Do the charges −1, −1.1 and 1.05 bind at masses 1, 2/3 and ∞?

In the 3D continuum (ħ = 1), three particles with masses 1, 2/3 and ∞ and charges −1, −1.1 and 1.05 have
H = p₁²/2 + 3p₂²/4 + 1.1/r₁₂ − 1.05/r₁₃ − 1.155/r₂₃.
E is the bottom of the spectrum, with particle 3 fixed.

Final and intermediate bounds are rounded outwards (lower ones down, upper ones up), with their coefficients rounded in the safe direction. Percentages come from the printed numbers.

1. The threshold. The atom 13 has reduced mass 1 and energy −0.55125 and the atom 23 has reduced mass 2/3 and energy −0.444675, so binding means E < −0.55125. Far away, particle 2 feels −0.055/r, which guarantees some binding but not how much.

2. One exponential. Any state's mean energy bounds E from above. Put r₁₂ = x + y, r₁₃ = x + z, r₂₃ = y + z, with volume r₁₂r₁₃r₂₃ dx dy dz. For the weight exp(−αx − βy − γz), let Π = αβγ. In units of 1/Π³, the overlap (the integral of 1) is 2(α + β + γ)(αβ + αγ + βγ) − 4Π, and the integral of 1/r₁₂ is 2α²β² + (α + β + γ)Π. By parts, ψ = e^(−F) has ⟨p²⟩ = ⟨∇²F⟩/2. Between two exponentials with exponents a, b and a′, b′ at a particle, its p² gives (a + b)(a′ + b′) − (ab′ + a′b)(1 − cos θ), with θ the angle there, and the integral of 1 − cos θ₁ is 4α²(β + γ). Take ψ = exp(−6r₁₃ − r₂₃/2).
ψ² has (α, β, γ) = (12, 1, 13), Π = 156 and overlap 2·26·181 − 4·156 = 8788. 1/r₁₂ gives 2·12² + 4056 = 4344, 1/r₁₃ gives 2·156² + 4056 = 52728 and 1/r₂₃ gives 2·13² + 4056 = 4394.
Then p₁² gives 6·52728 = 316368 and p₂² gives (1/2)·4394 = 2197. The kinetic energy is (1/2)·316368 + (3/4)·2197 = 639327/4 and the net attraction is −1.1·4344 + 1.05·52728 + 1.155·4394 = 55661.07.
Multiplying the exponents by λ gives ⟨H⟩ ≤ 18.1875λ² − 6.33375λ. At λ ≈ 0.1741, E ≤ −6.33375²/(4·18.1875) ≤ −0.55142. That is 0.031% below −0.55125.

3. Two exponentials. Take ψ = φ + 0.8χ, with φ = exp(2r₁₂ − 6r₁₃ − 7r₂₃) and χ = exp(−8r₁₃ − r₂₃).
φ² has (α, β, γ) = (8, 10, 26), Π = 2080 and overlap 2·44·548 − 4·2080 = 39904. 1/r₁₂ gives 2·80² + 91520 = 104320, 1/r₁₃ gives 2·208² + 91520 = 178048 and 1/r₂₃ gives 2·260² + 91520 = 226720.
Then p₁² gives −2·104320 + 6·178048 = 859648 and p₂² gives −2·104320 + 7·226720 = 1378400. The kinetic energy is (1/2)·859648 + (3/4)·1378400 = 1463624 and the net attraction is −1.1·104320 + 1.05·178048 + 1.155·226720 = 334060.
φχ has (α, β, γ) = (12, 6, 22), Π = 1584 and overlap 2·40·468 − 4·1584 = 31104. 1/r₁₂ gives 2·72² + 63360 = 73728, 1/r₁₃ gives 2·264² + 63360 = 202752 and 1/r₂₃ gives 2·132² + 63360 = 98208. The three 1 − cos θ give 16128, 4896 and 34848.
Then p₁² gives 32·31104 + 16·16128 = 1253376 and p₂² gives 5·31104 + 2·4896 = 165312. The kinetic energy is (1/2)·1253376 + (3/4)·165312 = 750672 and the net attraction is −1.1·73728 + 1.05·202752 + 1.155·98208 = 245219.04.
χ² has (α, β, γ) = (16, 2, 18), Π = 576 and overlap 2·36·356 − 4·576 = 23328. 1/r₁₂ gives 2·32² + 20736 = 22784, 1/r₁₃ gives 2·288² + 20736 = 186624 and 1/r₂₃ gives 2·36² + 20736 = 23328.
Then p₁² gives 8·186624 = 1492992 and p₂² gives 23328. The kinetic energy is (1/2)·1492992 + (3/4)·23328 = 763992 and the net attraction is −1.1·22784 + 1.05·186624 + 1.155·23328 = 197836.64.
Relative to φ², the other two have the weights 1.6·(130/99)³ ≈ 3.622801 and 0.64·(65/18)³ ≈ 30.13717. The sums are about 855628 for the norm, 27207700 for the kinetic energy and 7184680 for the attraction.
Multiplying the exponents by λ gives ⟨H⟩ ≤ 31.7986λ² − 8.39696λ. At λ ≈ 0.1320, E ≤ −8.39696²/(4·31.7986) ≤ −0.55433.

4. Bazley's lower bound. Without 1.1/r₁₂ the ground state is exp(−1.05r₁₃ − 0.77r₂₃), at −0.55125 − 0.444675 = −0.995925, and the next level is 0.33350625 higher. The bare ground state has ⟨r₁₂⟩ = 3/2.1 + 3/1.54 − (3·1.05² + 7·1.05·0.77 + 3·0.77²)/(2·1.82³) ≤ 2.486, so by Cauchy–Schwarz 1.1/r₁₂ is at least 1.1/2.486 times its projector. That lifts this one state and leaves the next level where it is.
E ≥ −0.995925 + min(1.1/2.486, 0.33350625) ≥ −0.66242.

Result: −0.66242 ≤ E ≤ −0.55433. The system is bound by at least 0.55433 − 0.55125 = 0.00308, or about 0.56% of the atom's binding energy. A large basis gives −0.55603 (uncertified), so the proof finds about 64% of the binding.
Step 3's state has ⟨1/r₁₂⟩ ≤ 0.164, ⟨1/r₁₃⟩ ≈ 1.01 and ⟨1/r₂₃⟩ ≈ 0.198. So it stays below −0.55125 while the coefficient of 1/r₁₂ is under 1.1 + 0.00308/0.164 ≥ 1.118.

Second case. Three particles with masses 1, 2/3 and ∞ and charges −1, −1.2 and 1.05 have
H = p₁²/2 + 3p₂²/4 + 1.2/r₁₂ − 1.05/r₁₃ − 1.26/r₂₃.

1. The threshold. The atom 13 has reduced mass 1 and energy −0.55125 and the atom 23 has reduced mass 2/3 and energy −0.5292, so binding means E < −0.55125. Far away, particle 2 feels −0.06/r, which guarantees some binding but not how much.

2. One exponential. Take ψ = exp(−6r₁₃ − r₂₃/2).
ψ² has (α, β, γ) = (12, 1, 13), Π = 156 and overlap 2·26·181 − 4·156 = 8788. 1/r₁₂ gives 2·12² + 4056 = 4344, 1/r₁₃ gives 2·156² + 4056 = 52728 and 1/r₂₃ gives 2·13² + 4056 = 4394.
Then p₁² gives 6·52728 = 316368 and p₂² gives (1/2)·4394 = 2197. The kinetic energy is (1/2)·316368 + (3/4)·2197 = 639327/4 and the net attraction is −1.2·4344 + 1.05·52728 + 1.26·4394 = 55688.04.
Multiplying the exponents by λ gives ⟨H⟩ ≤ 18.1875λ² − 6.33682λ. At λ ≈ 0.1742, E ≤ −6.33682²/(4·18.1875) ≤ −0.55196. That is 0.13% below −0.55125.

3. Two exponentials. Take ψ = φ + 2χ/3, with φ = exp(2r₁₂ − 5r₁₃ − 6r₂₃) and χ = exp(−7r₁₃ − r₂₃).
φ² has (α, β, γ) = (6, 8, 22), Π = 1056 and overlap 2·36·356 − 4·1056 = 21408. 1/r₁₂ gives 2·48² + 38016 = 42624, 1/r₁₃ gives 2·132² + 38016 = 72864 and 1/r₂₃ gives 2·176² + 38016 = 99968.
Then p₁² gives −2·42624 + 5·72864 = 279072 and p₂² gives −2·42624 + 6·99968 = 514560. The kinetic energy is (1/2)·279072 + (3/4)·514560 = 525456 and the net attraction is −1.2·42624 + 1.05·72864 + 1.26·99968 = 151318.08.
φχ has (α, β, γ) = (10, 5, 19), Π = 950 and overlap 2·34·335 − 4·950 = 18980. 1/r₁₂ gives 2·50² + 32300 = 37300, 1/r₁₃ gives 2·190² + 32300 = 104500 and 1/r₂₃ gives 2·95² + 32300 = 50350. The three 1 − cos θ give 9600, 2900 and 21660.
Then p₁² gives 21·18980 + 14·9600 = 532980 and p₂² gives 4·18980 + 2·2900 = 81720. The kinetic energy is (1/2)·532980 + (3/4)·81720 = 327780 and the net attraction is −1.2·37300 + 1.05·104500 + 1.26·50350 = 128406.
χ² has (α, β, γ) = (14, 2, 16), Π = 448 and overlap 2·32·284 − 4·448 = 16384. 1/r₁₂ gives 2·28² + 14336 = 15904, 1/r₁₃ gives 2·224² + 14336 = 114688 and 1/r₂₃ gives 2·32² + 14336 = 16384.
Then p₁² gives 7·114688 = 802816 and p₂² gives 16384. The kinetic energy is (1/2)·802816 + (3/4)·16384 = 413696 and the net attraction is −1.2·15904 + 1.05·114688 + 1.26·16384 = 121981.44.
Relative to φ², the other two have the weights (4/3)·(528/475)³ ≈ 1.831301 and (4/9)·(33/14)³ ≈ 5.820700. The sums are about 151532.4 for the norm, 3533720 for the kinetic energy and 1096485 for the attraction.
Multiplying the exponents by λ gives ⟨H⟩ ≤ 23.3199λ² − 7.23597λ. At λ ≈ 0.1551, E ≤ −7.23597²/(4·23.3199) ≤ −0.56131.

4. Bazley's lower bound. Without 1.2/r₁₂ the ground state is exp(−1.05r₁₃ − 0.84r₂₃), at −0.55125 − 0.5292 = −1.08045, and the next level is 0.3969 higher. The bare ground state has ⟨r₁₂⟩ = 3/2.1 + 3/1.68 − (3·1.05² + 7·1.05·0.84 + 3·0.84²)/(2·1.89³) ≤ 2.356, so by Cauchy–Schwarz 1.2/r₁₂ is at least 1.2/2.356 times its projector.
E ≥ −1.08045 + min(1.2/2.356, 0.3969) = −0.68355.

Result: −0.68355 ≤ E ≤ −0.56131. The system is bound by at least 0.56131 − 0.55125 = 0.01006, or about 1.8% of the atom's binding energy. A large basis gives −0.56522 (uncertified), so the proof finds about 72% of the binding.
Step 3's state has ⟨1/r₁₂⟩ ≤ 0.209, ⟨1/r₁₃⟩ ≈ 0.954 and ⟨1/r₂₃⟩ ≈ 0.294. So it stays below −0.55125 while the coefficient of 1/r₁₂ is under 1.2 + 0.01006/0.209 ≥ 1.248.